Searching for the best lower bound from a fixed number of operators: 8 electrons in 6 orbitals of nitrosamine with its H4–N1–N2–O dihedral at 0°

Nitrosamine (H₂N₂O, SMILES NN=O, with its heavy atoms numbered from the left), with its H4–N1–N2–O dihedral at 0°. Bond lengths in Å: N1–N2 1.31; N1–H4 1.02. We keep 8 electrons in 6 localized RHF/cc-pVDZ orbitals, and freeze the other 16. Filled in the mean field: 1 = σ(N1–N2), 2 = σ(N1–H4), 3 = sp(N2), 4 = p(N1). Empty: 5 = σ*(N1–H4), 6 = σ*(N1–N2).

Let a_p and b_p remove an up and a down electron from orbital p, and E_pq = a_p†a_q + b_p†b_q. Then H = Σ h_pq E_pq + ½ Σ (pq|rs) (E_pq E_rs − δ_qr E_ps) is defined by these rounded integrals, with h_pq = h_qp and (pq|rs) = (qp|rs) = (rs|pq). Any others are set to zero. That can drop small repulsion integrals, apart from their mean field, which we add to h. With that and the rounding, this H is only a model of the active space. Energies are in millihartree.
h11 = −4954, h22 = −4158, h33 = −3722, h44 = −3915, h55 = −2978, h66 = −3688, h12 = −215, h13 = −188, h15 = 36, h16 = −127, h23 = 114, h25 = −612, h26 = −106, h35 = −14, h36 = 221, h56 = −23
(11|11) = 844, (11|22) = 474, (11|33) = 518, (11|44) = 570, (11|55) = 442, (11|66) = 751, (22|22) = 783, (22|33) = 267, (22|44) = 533, (22|55) = 677, (22|66) = 472, (33|33) = 807, (33|44) = 353, (33|55) = 263, (33|66) = 551, (44|44) = 596, (44|55) = 480, (44|66) = 544, (55|55) = 658, (55|66) = 440, (66|66) = 733
(12|12) = 18, (13|13) = 23, (14|14) = 54, (15|15) = 19, (16|16) = 186, (24|24) = 47, (25|25) = 162, (26|26) = 25, (36|36) = 41, (45|45) = 20, (46|46) = 29, (56|56) = 22
(11|12) = 29, (11|13) = 16, (11|15) = −25, (11|23) = −23, (11|25) = 117, (11|26) = 40, (11|36) = −54, (22|12) = 13, (22|13) = −15, (22|15) = 26, (22|16) = 114, (22|25) = 67, (22|35) = −29, (22|36) = −34, (33|13) = 25, (33|15) = −22, (33|16) = −136, (33|25) = 42, (33|26) = 27, (33|35) = 60, (33|36) = 14, (44|12) = 20, (44|16) = 95, (44|23) = −13, (44|25) = 125, (44|36) = −39, (44|56) = −20, (55|15) = 20, (55|16) = 102, (55|25) = 14, (55|35) = −29, (55|36) = −31, (66|12) = 18, (66|15) = −24, (66|16) = −19, (66|23) = −17, (66|25) = 120, (66|26) = 29, (66|35) = 16, (66|36) = −35
(12|16) = 14, (12|25) = 18, (12|26) = 18, (12|56) = 13, (13|16) = −19, (13|36) = −23, (14|24) = 24, (14|46) = 24, (15|25) = −14, (15|56) = 17, (16|25) = 50, (16|35) = −22, (16|36) = −13, (16|56) = −18, (23|25) = −13, (24|45) = 25, (24|46) = 15, (25|36) = −12, (25|56) = −16, (26|56) = 18

E₀ is the lowest energy of this finite-basis H for 8 electrons with total spin 0. ⟨H⟩ is linear in the moments γ_pq = ⟨E_pq⟩ and Γ(pq|rs) = ⟨E_pq E_rs⟩ − δ_qr γ_ps, the spin-free one- and two-electron reduced density matrices (RDMs). As H is real, we can take the state to be real, with γ_pq = γ_qp and Γ(pq|rs) = Γ(rs|pq) = Γ(qp|sr). Minimizing ⟨H⟩ over all values of the moments that meet a chosen set of necessary conditions is a semidefinite program, and gives a lower bound (the variational 2-RDM method, or bootstrap).

Our operators are the excitations E_pq, the triplet excitations M_pq = √6 b_p†a_q, the singlet pairs S_pq = b_q a_p + b_p a_q, the triplet pairs T_pq = √6 a_q a_p, the hole pairs S† and T†, and c_p = √2 a_p and c†. The square roots only clear fractions. Averaging a state over all directions of its spin leaves γ and Γ unchanged, so we always do so, for trial states too. Then γ and Γ determine the averages of our operators' products. Normal ordering gives
⟨E_pq†E_rs⟩ = δ_pr γ_qs + Γ(qp|rs)
⟨S_pq†S_rs⟩ = Γ(pr|qs) + Γ(ps|qr)
⟨T_pq†T_rs⟩ = Γ(pr|qs) − Γ(ps|qr)
For holes, add 2δ_pq w_rs + 2δ_rs w_pq − δ_ps w_rq − δ_rq w_ps to each Γ(pq|rs), where w = δ − γ.

The N-representability conditions that we impose are:
- Sum rules, two for the number of electrons and one for the total spin: Σ γ_pp = 8, Σ_r Γ(pq|rr) = 7γ_pq and Σ_r Γ(pr|rq) = −2γ_pq.
- Box bounds: 0 ≤ γ_pp ≤ 2, 0 ≤ Γ(pp|qq) ≤ 4, and any other γ is within ±1 and Γ within ±2.
- ⟨A†A⟩ ≥ 0 for each single operator A above.
- The square O†O has ⟨O†O⟩ ≥ 0 for every real combination O of the operators in a chosen basis, so that their moment matrix ⟨A†B⟩ is positive semidefinite. It has a block for each type of operator, and the constant 1 counts as type E. Complete blocks give the P (S, T), Q (S†, T†) and G (E, M) conditions.

This H is small enough to diagonalize, so we do that first. To make a trial state, we take the main kets of the exact lowest state, and optimize and round their amplitudes. This trial state, which we don't normalize, gives an upper bound. In its kets, pq creates the singlet pair a_p†b_q† + a_q†b_p†, and pp creates a_p†b_p†.
ψ = 500|11 22 33 44⟩ − 41|11 33 44 55⟩ − 38|22 33 44 66⟩ − 11|11 22 44 66⟩ − 9|16 25 33 44⟩ − 8|11 22 33 66⟩ − 8|13 22 44 66⟩ − 6|12 33 44 55⟩ − 5|11 22 33 55⟩ − 4|11 33 44 66⟩ + 4|16 22 35 44⟩ + 4|33 44 55 66⟩ + 3|11 25 36 44⟩
Its energy is U ≈ −19926.499, and its correlation energy, counted from its first ket, is 34. The orbitals hold 1.99, 1.98, 2.00, 2.00, 0.02 and 0.02 electrons, each rounded separately. By the gap we mean U minus the lower bound, and by a gain or loss a rise or fall of the lower bound. We also solve with complete blocks beforehand, and use that bound and E₀ to judge our progress and decide when to stop.

We start with the operators that come nearest to annihilating ψ, those whose ⟨A†A⟩ in ψ is under 0.3 times its average over all states with this number and spin:
Block E: all but the constant, E11, E22, E33, E44, E51, E52, E53, E54, E61, E62, E63 and E64
Block M: all but M51, M52, M53, M54, M61, M62, M63 and M64
Block S: S15, S16, S25, S26, S35, S36, S45, S46, S55, S56, S66
Block S†: all but S55†, S56† and S66†
Block T: all but T12, T13, T14, T23, T24 and T34
Block T†: all but T56†
Block c: c5, c6
Block c†: all but c5† and c6†
The bound is then −21310.

We may add 9 operators, and want the smallest gap. We first choose them greedily. At each step we look for single operators or small groups that would rule out the current minimizer, and shortlist them, mainly by cheap estimates that use ψ. We try each candidate by solving again, and keep the one that raises the bound most per operator. Those that we show or work through are picked afterwards: the winner, and a sample that favours large gains and violations. Choices are made before rounding, and ties or very near ties are broken arbitrarily. Gains, losses and computed bounds follow from the rounded gaps, so a very small gain or loss shows as zero. Moments, matrix entries, weights and other diagnostics are each rounded from unrounded values, so they can disagree in the last digits, or show as zero when small. Numbers are computed in floating point unless they are called proved. Proved bounds are rounded outwards, and the windows between them come from the printed numbers, as do percentages. By the minimizer we mean the optimal moments, taken near their analytic centre if they aren't unique.

In tables, O combines the new operators, and perhaps some already in the basis, so that its square has a negative average at the minimizer.

Steps 1 to 7, showing only what we keep:
step | gap | add | O | ⟨O†O⟩ | in ψ | gain
1 | 1384 | E61 | E16 + E25 + E61 | −6.0 | 1.6 | 680
2 | 704 | S55† | S12† − S44† − S55† | −12 | 3.8 | 436
3 | 267.5 | S66† | S33† + S44† + S66† | −12 | 3.7 | 197.4
4 | 70.1 | E52 | E36 − 0.6 E52 | −1.7 | 0.69 | 60.8
5 | 9.30 | E53 | E16 + 0.1 E61 − 0.07 E53 | −0.0053 | 0.010 | 1.86
6 | 7.44 | S22 | S55 + 0.1 S22 | −0.025 | 0.0029 | 1.49
7 | 5.95 | E63 | E25 − 0.8 E36 + 0.1 E52 − 0.1 E63 + 0.06 E61 | −0.0092 | 0.011 | 1.51

The dual solution is a certificate: it writes ⟨H⟩ as the bound plus nonnegative terms, such as weighted squares. A term's slack is its value in ψ, so the slacks add up to the gap and show where the bound, or ψ, falls short. In a tight certificate, an operator's square can therefore have a large weight only if the operator nearly annihilates ψ. A certificate's split into squares isn't unique, so squares that we quote in different places can come from different splits. If a square averages to −v at the minimizer, forcing it up to zero should raise the bound by about kv²/2, where k is its stiffness. A new operator often gains more than that, since it allows other squares too. One extra solve gives the stiffness of every square: 1/k = gᵀ(∇²Φ)⁻¹g, where g is the gradient of that average with respect to the independent moments, and Φ = −μ Σ log det is the interior-point solver's barrier, summed over the blocks and scalar inequalities, at the central path's point with μ = gap/200.

Step 8. The gap is 4.44. We try 27 candidates, and show 14.
Slack in each block or other part of the certificate, leaving out any that rounds to zero: E 1.39, M 0.97, S 0.44, S† 1.10, T† 0.54.
Terms with most slack, taking at most one from each block: the square of S11† + 0.79 S22† + 0.67 S44† − 0.37 S12† + … with weight 92 has 0.7; the square of M31 + 0.96 M26 + 0.82 M22 − 0.79 M56 + … with weight 18 has 0.6.
(a) The minimizer has γ55 = 0.021 (0.016 in ψ). For A = T25† and B = T56†,
⟨A†A⟩ = 6 − 3γ22 − 3γ55 + Γ(22|55) − Γ(25|52) = 0.00032
⟨A†B⟩ = 3γ26 + Γ(25|56) − Γ(26|55) = −0.069, ⟨B†B⟩ = 6 − 3γ55 − 3γ66 + Γ(55|66) − Γ(56|65) = 5.90
So O = A + 0.01B has ⟨O†O⟩ = −0.00047, against 0.0010 in ψ.
Adding T56† would give the enlarged matrix the lowest eigenvalue −0.0038, whose eigenvector's square has stiffness 100, which suggests a gain of less than 0.01. It gains 0.18.
(b) The minimizer has Γ(15|51) = −0.019 (−0.015 in ψ; coefficient 19 in ⟨H⟩, counting every term with this moment) and Γ(15|22) = −0.06 (0.00 in ψ; coefficient 52 in ⟨H⟩). For A = E15, B = E26, C = E65 and D = E22,
⟨A†A⟩ = γ55 + Γ(15|51) = 0.00235
⟨A†B⟩ = Γ(15|62) = −0.00107, ⟨B†B⟩ = γ66 + Γ(26|62) = 0.0045
⟨A†C⟩ = Γ(15|56) = −0.00354, ⟨B†C⟩ = Γ(26|56) = −0.0025, ⟨C†C⟩ = γ55 + Γ(56|65) = 0.0229
⟨A†D⟩ = Γ(15|22) = −0.0641, ⟨B†D⟩ = γ26 + Γ(22|26) = −0.047, ⟨C†D⟩ = Γ(22|56) = 0.001, ⟨D†D⟩ = γ22 + Γ(22|22) = 3.96
So O = A + 0.5B + 0.2C + 0.02D has ⟨O†O⟩ = −0.00051, against 0.0033 in ψ.
Adding E22 would give eigenvalue −0.0018 and stiffness 27000, so we expect 0.04. It gains 0.11.
(c) The minimizer has Γ(66|66) = 0.0071 (0.014 in ψ), Γ(16|16) = −0.162 (−0.151 in ψ; coefficient 186 in ⟨H⟩) and Γ(11|11) = 1.98. For O = S66 + 0.1 S11,
⟨O†O⟩ = 2Γ(66|66) + 0.02Γ(11|11) + 0.4Γ(16|16) = 0.0142 + 0.0396 − 0.0648 = −0.0110, against 0.0075 in ψ.
Adding S11 would give eigenvalue −0.021 and stiffness 4100, so we expect 0.90. It gains 0.93.
Gains from other candidates: the constant → 0.11; E11 and E22 → 1.29; E44 → 0.11; E62 → 0.13; E64 → 0.02; M51 → 0.08; M52 → 0.10; M62 → 0.09; M63 → 0.14; S12 → 0.28; S56† → 0.23.
We keep S11, which takes a singlet pair from σ(N1–N2). To see why S66 and S11 go together, note that S66|22 33 44 66⟩ = S11|11 22 33 44⟩. These kets have amplitudes −38 and 500 in ψ, so they cancel in S66 + 0.076 S11. Its square averages to 0.0052 in ψ, against 0.028 for S66 alone. The new certificate has S11 in the square of S66 − 0.43 S16 + 0.37 S55 + 0.08 S11 + …, with weight 57, and its cross terms with S11 supply 6.9 of the coefficient 19 of Γ(15|15) in ⟨H⟩.

Step 9. The gap is 3.51. We try 24 candidates, and show 9.
The minimizer has Γ(26|26) = −0.038 (−0.016 in ψ; coefficient 25 in ⟨H⟩) and Γ(16|16) = −0.156 (−0.151 in ψ; coefficient 186 in ⟨H⟩). For A = S66, B = S11, C = S13 and D = S22,
⟨A†A⟩ = 2Γ(66|66) = 0.02769
⟨A†B⟩ = 2Γ(16|16) = −0.3114, ⟨B†B⟩ = 2Γ(11|11) = 3.963
⟨A†C⟩ = 2Γ(16|36) = 0.0714, ⟨B†C⟩ = 2Γ(11|13) = 0.003, ⟨C†C⟩ = Γ(11|33) + Γ(13|31) = 1.98
⟨A†D⟩ = 2Γ(26|26) = −0.076, ⟨B†D⟩ = 2Γ(12|12) = 0.01, ⟨C†D⟩ = 2Γ(12|32) = 0.00, ⟨D†D⟩ = 2Γ(22|22) = 3.96
So O = A + 0.08B − 0.04C + 0.02D has ⟨O†O⟩ = −0.00076, against 0.0037 in ψ.
Adding S13 would give eigenvalue −0.0030 and stiffness 30000, so we expect 0.14. It gains 0.18.
Other candidates:
add | lowest eigenvector of the enlarged matrix | eigenvalue −v | eigenvector's square in ψ | k | kv²/2 | gain
E11 | 0.7 E15 + 0.4 E26 − 0.4 E35 + 0.022 E11 + … | −0.0017 | 0.0031 | 25000 | 0.04 | 0.08
E51 | 0.8 E25 − 0.4 E15 − 0.3 E31 − 0.024 E51 + … | −0.0011 | 0.0012 | 21000 | 0.01 | 0.27
M51 | 0.5 M11 − 0.4 M36 − 0.3 M22 − 0.03 M51 + … | −0.0017 | 0.0058 | 49 | <0.01 | 0.02
M52 | 0.8 M25 − 0.3 M66 − 0.3 M36 − 0.07 M52 + … | −0.0052 | 0.0035 | 12 | <0.01 | 0.05
M61 | 0.8 M16 − 0.3 M55 − 0.3 M35 − 0.06 M61 + … | −0.0054 | 0.0017 | 140 | <0.01 | 0.23
M63 | 0.7 M36 − 0.6 M35 − 0.3 M15 − 0.03 M63 + … | −0.0039 | 0.0032 | 6100 | 0.05 | 0.08
S33 | 0.9 S66 + 0.2 S25 − 0.2 S16 + 0.03 S33 + … | −0.0034 | 0.0042 | 28000 | 0.16 | 0.21
T56† | 0.7 T16† − 0.4 T25† − 0.4 T36† − 0.03 T56† + … | −0.0037 | 0.0025 | 69 | <0.01 | 0.18
We keep E51, which moves an electron from σ(N1–N2) to σ*(N1–H4).

With 9 operators added, the bound is −19929.74 and the gap is 3.24.

Later choices can make earlier ones redundant, so we next try swaps. We take out each of the added operators in turn, try up to 20 likely others in its place, and list the best of them. For up to seven rounds we make the best swap, unless it gains very little. After the first round, a table may show only the best swap and a random sample of the others.

Swap 1. The gap is 3.24.
Terms with most slack: the square of S66 − 0.42 S16 + 0.25 S55 + 0.22 S26 + … with weight 61 has 0.5; the square of S22† + 0.89 S44† + 0.8 S11† + 0.62 S33† + … with weight 61 has 0.43.
take out | gap without it | put in | gap then
E51 | 3.51 | M61 | 3.28
E52 | 19.08 | S56† | 18.03
E53 | 5.30 | S56† | 4.31
E61 | 18.64 | S56† | 16.91
E63 | 5.13 | S13 | 4.74
S11 | 4.08 | M61 | 3.61
S22 | 4.60 | M52 | 4.24
S55† | 46.2 | S44 | 6.34
S66† | 67.2 | S44 | 10.30
These swaps would gain very little, if anything, so we stop.

A greedy search favours the blocks that it has already opened. So for each block that lacks more than 6 operators at the start, we also try filling it first, and using the others only once it stops gaining. In both stages we undo any last steps that gain little per operator. These are the operators picked, with the gap after each:
Block E first: E61 → 704; E52 → 294.0; E63 → 214.3; E64 → 158.3; E62 → 111.7; E54 → 73.9; E51 → 36.9; E53 → 35.9; S66† → 17.63.
Block M first: M61 → 972; M52 → 610; M51 → 329; M62 → 226.4; M63 → 144.3; M64 → 87.5; M54 → 48.9; M53 → 47.0; E61 → 27.07.
Block S first: S11 → 997; S22 → 641; S44 → 544; S33 → 461; S12 → 406; S13 → 354; E61 → 76.4; E52 → 15.65; S66† → 9.49.
We also try a beam search, with a tighter shortlist. It extends each basis by only its most promising candidates, and keeps the best four such bases of each size, counting those with equal gaps as one. It picks these, with the gap after each: E61 → 704; S55† → 267.5; S66† → 70.1; E63 → 23.06; E52 → 7.95; E11, E22 and E53 → 3.31; E51 → 2.954.

We can also work downwards, by completing blocks and then repeatedly dropping the new operators that the certificate needs least, until few enough are left:
blocks completed | new operators | gap with them all | left after pruning | gap
all | 47 | 1.333 | E11, E22, E52, E53, E61, E63, S22, S55†, S66† | 3.15
We also try completing block E or block S, but even that doesn't beat the greedy choice, so we don't prune them.

The best choice that we kept is E11, E22, E51, E52, E53, E61, E63, S55† and S66†, with a gap of 2.954 against the greedy 3.24. It has 7 operators in common with the greedy choice.

Completing every block, which gives all of P, Q and G, would leave a gap of 1.333. Adding the T1 and T2 conditions as well, ⟨O†O + OO†⟩ ≥ 0 for every cubic O, would leave 0.527.

The sum-of-squares certificate for the conditions that we chose, rounded to rational numbers and verified in exact arithmetic, proves E₀ ≥ −19929.453. These are some of its main squares:
weight | operator | slack
572 | E16 − 0.15 E31 − 0.13 E35 + 0.12 E22 + … | 0.28
423 | E25 − 0.17 E55 + 0.15 E66 + 0.14 E11 + … | 0.18
278 | S11† + 0.12 S13† + 0.11 S36† + 0.09 S44† + … | 0.15
238 | M22 + 0.62 M55 + 0.39 M66 + 0.31 M33 + … | 0.21
233 | S22† − 0.09 S12† + 0.09 S23† + 0.09 S55† + … | 0.25
74 | E55 − 0.96 E66 − 0.88 E11 + 0.87 E22 + … | 0.53
Since E16 puts an electron into the nearly full σ(N1–N2), it nearly annihilates ψ, and its square averages to only 0.015 there.
The sum E11 + E66 counts the electrons in σ(N1–N2) and σ*(N1–N2) together, and that number fluctuates much less than its parts: its variance is 0.0041 in ψ, against 0.030 for E66 alone.
Since S11† puts an electron into the nearly full σ(N1–N2), it nearly annihilates ψ, and its square averages to only 0.023 there.

With the trial state, we have proved −19929.453 ≤ E₀ ≤ −19926.499, a window of 2.954, or 8.7% of ψ's correlation energy. Our earlier diagonalization gave E₀ ≈ −19927.022, so the lower bound is off by 2.431 and the upper by 0.523.